A four-state model of the C1–C2 π bond order in acrylic acid, bounded by hand

Acrylic acid, C₃H₄O₂, has the SMILES C=CC(=O)O, whose order numbers its heavy atoms. It is held planar, with these (y, z) in Å: C1 (0.29, −1.56), C2 (−0.46, −0.46), C3 (0.17, 0.88), O4 (1.36, 1.12), O5 (−0.77, 1.86), H on C1 (−0.14, −2.56), H on C1 (1.38, −1.49), H on O5 (−0.28, 2.71). The other hydrogens lie on the outer bisectors, with C–H = 1.09 Å. Take the Coulomb Hamiltonian Ĥ of 6 π electrons (32 more are frozen) in 5 orbitals: π₁² π₂² π₃² of Hartree–Fock (RHF) in cc-pVDZ, and the 2 virtual π combinations closest to the STO-3G space. A is the C1–C2 π bond order, ½(u†v + v†u) summed over spin, for their atomic p_x orbitals u and v. Atomic orbitals are the valence STO-3G functions, projected on the active orbitals and Löwdin-orthogonalized.

Keep only the RHF determinant Φ and the normalized parts π₃² → π₄² of ĤΦ, π₃ → π₄ of AΦ and π₃² → π₅² of ĤΦ. In that order, rounding defines a finite model. With rows separated by semicolons, the energy above Φ's, in 0.01 Eh, is
H = [0, 8, 0, 7; 8, 70, 0, 15; 0, 0, 39, −2; 7, 15, −2, 103],
and A = 0.9572 + 0.01B, with
B = [0, 0, 12, 0; 0, −134, 12, 0; 12, 12, −67, 0; 0, 0, 0, −137].
Enclose ⟨B⟩ in the lowest eigenvector ψ of H, whose eigenvalue is E₀. Bounds are rounded outwards.

The bounds on s² and 2sΔ, and the second proof's energy U, are rounded up before they are used. Widths and the percentage come from the printed numbers.

Without its first row and column, H has Gershgorin discs that start at 70 − 15 = 55, 39 − 2 = 37 and 103 − 15 − 2 = 86. By interlacing, its second eigenvalue is at least β = 37. The discs of B give −146 ≤ B ≤ 12. A trial vector with mean energy U and variance σ² is within an angle of ψ whose sine s obeys s² ≤ σ²/(σ² + (β − U)²). If B has mean b and variance Δ² in it, splitting ψ along and across it gives b − 2sΔ − s²(b + 146) ≤ ⟨B⟩ ≤ b + 2sΔ + s²(12 − b).

Φ itself has U = b = 0, σ² = 8² + 7² = 113 and Δ² = 12² = 144. So s² ≤ 113/(113 + 37²) ≈ 0.0763, 2sΔ ≤ 6.63, and ⟨B⟩ lies in [−18, 8].

First-order perturbation theory gives (1, −8/70, 0/39, −7/103), and 20 times that rounds to v = (20, −2, 0, −1). Then v·v = 405, Hv = (−23, 5, 2, 7) and Bv = (0, 268, 216, 137), so U = −477/405 ≈ −1.177778, σ² = 607/405 − U² ≈ 0.11160, b = −673/405 ≈ −1.662 and Δ² = 137249/405 − b² ≈ 336.1. So s² ≤ 0.11160/(0.11160 + 38.178²) ≈ 7.66×10⁻⁵, 2sΔ ≤ 0.321, and ⟨B⟩ lies in [−2.00, −1.33].

Correcting each entry but the first by its residual over H_ii − U gives (20, −2 − 2.6/71.2, −2/40.2, −1 − 5.8/104.2), and 25 times that rounds to v = (500, −51, −1, −26). Then v·v = 253278, Hv = (−590, 40, 13, 59) and Bv = (−12, 6822, 5455, 3562), so U = −298587/253278 ≈ −1.17889039, σ² = 353350/253278 − U² ≈ 0.0053248, b = −451989/253278 ≈ −1.785 and Δ² = 88984697/253278 − b² ≈ 348.1. So s² ≤ 0.0053248/(0.0053248 + 38.179²) ≈ 3.66×10⁻⁶, 2sΔ ≤ 0.0714, and ⟨B⟩ lies in [−1.86, −1.71].

A second proof needs no gap. If H + λB − L is positive, its mean in ψ gives λ⟨B⟩ ≥ L − E₀ ≥ L − U, with U = −1.17889 from the last v. Each L is just under the lowest eigenvalue of H + λB, found numerically, at the best of 12 round λ of each sign. For λ = 0.005 and L = −1.18806 that matrix is [1.18806, 8, 0.06, 7; 8, 70.51806, 0.06, 15; 0.06, 0.06, 39.85306, −2; 7, 15, −2, 103.50306]. Eliminating from the last row up, exactly but shown rounded, leaves [0.714644, 6.985537, 0.195262; 6.985537, 68.344211, 0.349847; 0.195262, 0.349847, 39.814414], then [0.713686, 6.983821; 6.983821, 68.341137], and finally 0.713686 − 6.983821²/68.341137 ≈ 6×10⁻⁶. All pivots are positive, so ⟨B⟩ ≥ (−1.18806 + 1.17889)/0.005 = −1.834.

For λ = −0.005 and L = −1.17018 that matrix is [1.17018, 8, −0.06, 7; 8, 71.84018, −0.06, 15; −0.06, −0.06, 40.50518, −2; 7, 15, −2, 104.85518]. Eliminating from the last row up, exactly but shown rounded, leaves [0.702869, 6.998619, 0.073517; 6.998619, 69.694363, 0.226109; 0.073517, 0.226109, 40.467032], then [0.702735, 6.998208; 6.998208, 69.6931], and finally 0.702735 − 6.998208²/69.6931 ≈ 1×10⁻⁵. All pivots are positive, so ⟨B⟩ ≤ (−1.17018 + 1.17889)/(−0.005) = −1.742.

The second proof's interval is 1.6 times narrower than the first proof's best. Together they put ⟨B⟩ in [−1.834, −1.742], and this model's ⟨A⟩ in [0.93886, 0.93978]. Diagonalization (uncertified) gives E₀ = −1.17897, a second eigenvalue of 38.9 against β = 37, and ⟨B⟩ = −1.789, of whose size the width is 5.1%. With all ¹A′ states of these orbitals, ⟨A⟩ would be 0.900; the bounds cover neither the truncation nor the rounding.